A sum of squares for free fermions on an open chain of five sites

The c are fermion operators, and n = c†c. There are N particles. Enclose the lowest eigenvalue E₀ of
  (a) H = −n₂ + 2n₃ − n₄ − (c†₁c₂ + 3c†₂c₃ + 3c†₃c₄ + c†₄c₅ + h.c.); N = 2
  (b) H = 3n₂ + 3n₄ − (c†₁c₂ + c†₂c₃ + c†₃c₄ + c†₄c₅ + h.c.); N = 2

Bounds are rounded outwards (lower ones down, upper ones up). Unless stated otherwise, percentages come from the rounded numbers as printed.

(a) The aim is to write the energy as a constant plus squares A†A, whose means cannot be negative. H is unchanged by complex conjugation and the site permutation (1 5)(2 4). Average the ground state over the group that these generate, and write ≃ between operators that then have equal means. Then H ≃ −2n₂ + 2n₃ − 4c†₁c₂ − 12c†₂c₃. Take
  A₁ = 2c₁ − 4c₂ + 6c₃ − 3c₄ − c₅
    A₁†A₁ = 4n₁ + 16n₂ + 36n₃ + 9n₄ + n₅ − (8c†₁c₂ − 12c†₁c₃ + 6c†₁c₄ + 2c†₁c₅ + 24c†₂c₃ − 12c†₂c₄ − 4c†₂c₅ + 18c†₃c₄ + 6c†₃c₅ − 3c†₄c₅ + h.c.) ≃ 5n₁ + 25n₂ + 36n₃ − 10c†₁c₂ + 12c†₁c₃ − 4c†₁c₄ − 4c†₁c₅ − 84c†₂c₃ + 24c†₂c₄
  A₂ = c†₁ − 2c†₂ − 4c†₃ − 8c†₄ − 3c†₅
    A₂†A₂ = 94 − n₁ − 4n₂ − 16n₃ − 64n₄ − 9n₅ + (2c†₁c₂ + 4c†₁c₃ + 8c†₁c₄ + 3c†₁c₅ − 8c†₂c₃ − 16c†₂c₄ − 6c†₂c₅ − 32c†₃c₄ − 12c†₃c₅ − 24c†₄c₅ + h.c.) ≃ 94 − 10n₁ − 68n₂ − 16n₃ − 44c†₁c₂ − 16c†₁c₃ + 4c†₁c₄ + 6c†₁c₅ − 80c†₂c₃ − 32c†₂c₄
  (Σn − 2) ≃ −2 + 2n₁ + 2n₂ + n₃, whose mean is 0
Let W = 4A₁†A₁ + 3A₂†A₂ + 4(Σn − 2), and compare it with the energy term by term:
operator | coefficient in W | in 48H
c†₁c₂ | 4·(−10) + 3·(−44) = −172 | −192
c†₂c₃ | 4·(−84) + 3·(−80) = −576 | −576
n₂ | 4·25 + 3·(−68) + 4·2 = −96 | −96
n₃ | 4·36 + 3·(−16) + 4 = 100 | 96
n₁ | 4·5 + 3·(−10) + 4·2 = −2 | 0
c†₁c₃ | 4·12 + 3·(−16) = 0 | 0
c†₁c₄ | 4·(−4) + 3·4 = −4 | 0
c†₁c₅ | 4·(−4) + 3·6 = 2 | 0
c†₂c₄ | 4·24 + 3·(−32) = 0 | 0
1 | 3·94 + 4·(−2) = 274 | 0
So 48H ≃ W − 274 + 2n₁ − 4n₃ − 20c†₁c₂ + 4c†₁c₄ − 2c†₁c₅. As ⟨W⟩ ≥ 0 and products of n's have means in [0, 1] and the other terms in [−½, ½], E₀ ≥ (−274 − 4 − 10 − 2 − 1)/48 = −97/16 = −6.0625.

For an upper bound, fill the orthogonal orbitals (2, 4, 2, 0, −1) and (−1, 0, 2, 4, 2). Then γᵢⱼ = ⟨c†ᵢcⱼ⟩ is the sum of vᵢvⱼ/|v|² over the orbitals v, so γ₁₁ = γ₅₅ = 1/5, γ₂₂ = γ₄₄ = 16/25, γ₃₃ = γ₁₂ = γ₂₃ = γ₃₄ = γ₄₅ = 8/25. This gives −16·(8/25) = −128/25 from the hopping and −2·(16/25) + 2·(8/25) = −16/25 from the site terms. So ⟨H⟩ = −5.76.

Hence −6.0625 ≤ E₀ ≤ −5.76, a gap of 5.9% of the energy that the trial state gains by hopping (5.12). Numerically (uncertified) E₀ ≈ −5.7796, so the lower bound has 94% of the slack. Of the unrounded lower bound's slack in the ground state, in shares rounded to add up, the squares in turn hold 16%, 13%, and the leftover terms 71%.

(b) Average as before. Then H ≃ 6n₂ − 4c†₁c₂ − 4c†₂c₃. Take
  A₁ = 2c₁ − 7c₂ + 2c₃
    A₁†A₁ = 4n₁ + 49n₂ + 4n₃ − (14c†₁c₂ − 4c†₁c₃ + 14c†₂c₃ + h.c.) ≃ 4n₁ + 49n₂ + 4n₃ − 28c†₁c₂ + 8c†₁c₃ − 28c†₂c₃
  A₂ = 2c†₃ + c†₄ + 2c†₅
    A₂†A₂ = 9 − 4n₃ − n₄ − 4n₅ − (2c†₃c₄ + 4c†₃c₅ + 2c†₄c₅ + h.c.) ≃ 9 − 4n₁ − n₂ − 4n₃ − 4c†₁c₂ − 8c†₁c₃ − 4c†₂c₃
Let W = A₁†A₁ + A₂†A₂:
operator | in W | in 8H
c†₁c₂ | −28 − 4 = −32 | −32
c†₂c₃ | −28 − 4 = −32 | −32
n₂ | 49 − 1 = 48 | 48
n₁ | 4 − 4 = 0 | 0
c†₁c₃ | 8 − 8 = 0 | 0
n₃ | 4 − 4 = 0 | 0
1 | 9 | 0
So 8H ≃ W − 9. As ⟨W⟩ ≥ 0, E₀ ≥ −9/8 = −1.125.

For an upper bound, take the state (unnormalized; a ket lists its sites' occupations, and its own creation operators stand in the order of those sites):
  |11000⟩ + 4|10100⟩ + 2|10010⟩ + 4|10001⟩ + |01100⟩ + |01010⟩ + 2|01001⟩ + |00110⟩ + 4|00101⟩ + |00011⟩ on sites 1, 2, 3, 4 and 5, with ⟨c†₁c₂⟩ = ⟨c†₄c₅⟩ = 14/61, ⟨c†₂c₃⟩ = ⟨c†₃c₄⟩ = 13/61, ⟨n₂⟩ = ⟨n₄⟩ = 7/61
This gives −4·(14/61) − 4·(13/61) = −108/61 from the hopping and 6·(7/61) = 42/61 from the site terms. So ⟨H⟩ = −66/61 ≤ −1.0819.

Hence −1.125 ≤ E₀ ≤ −1.0819, a gap of 2.4% of the energy that the trial state gains by hopping (1.770). Numerically E₀ ≈ −1.0941, so the lower bound has 72% of the slack. The squares hold 14%, 86%.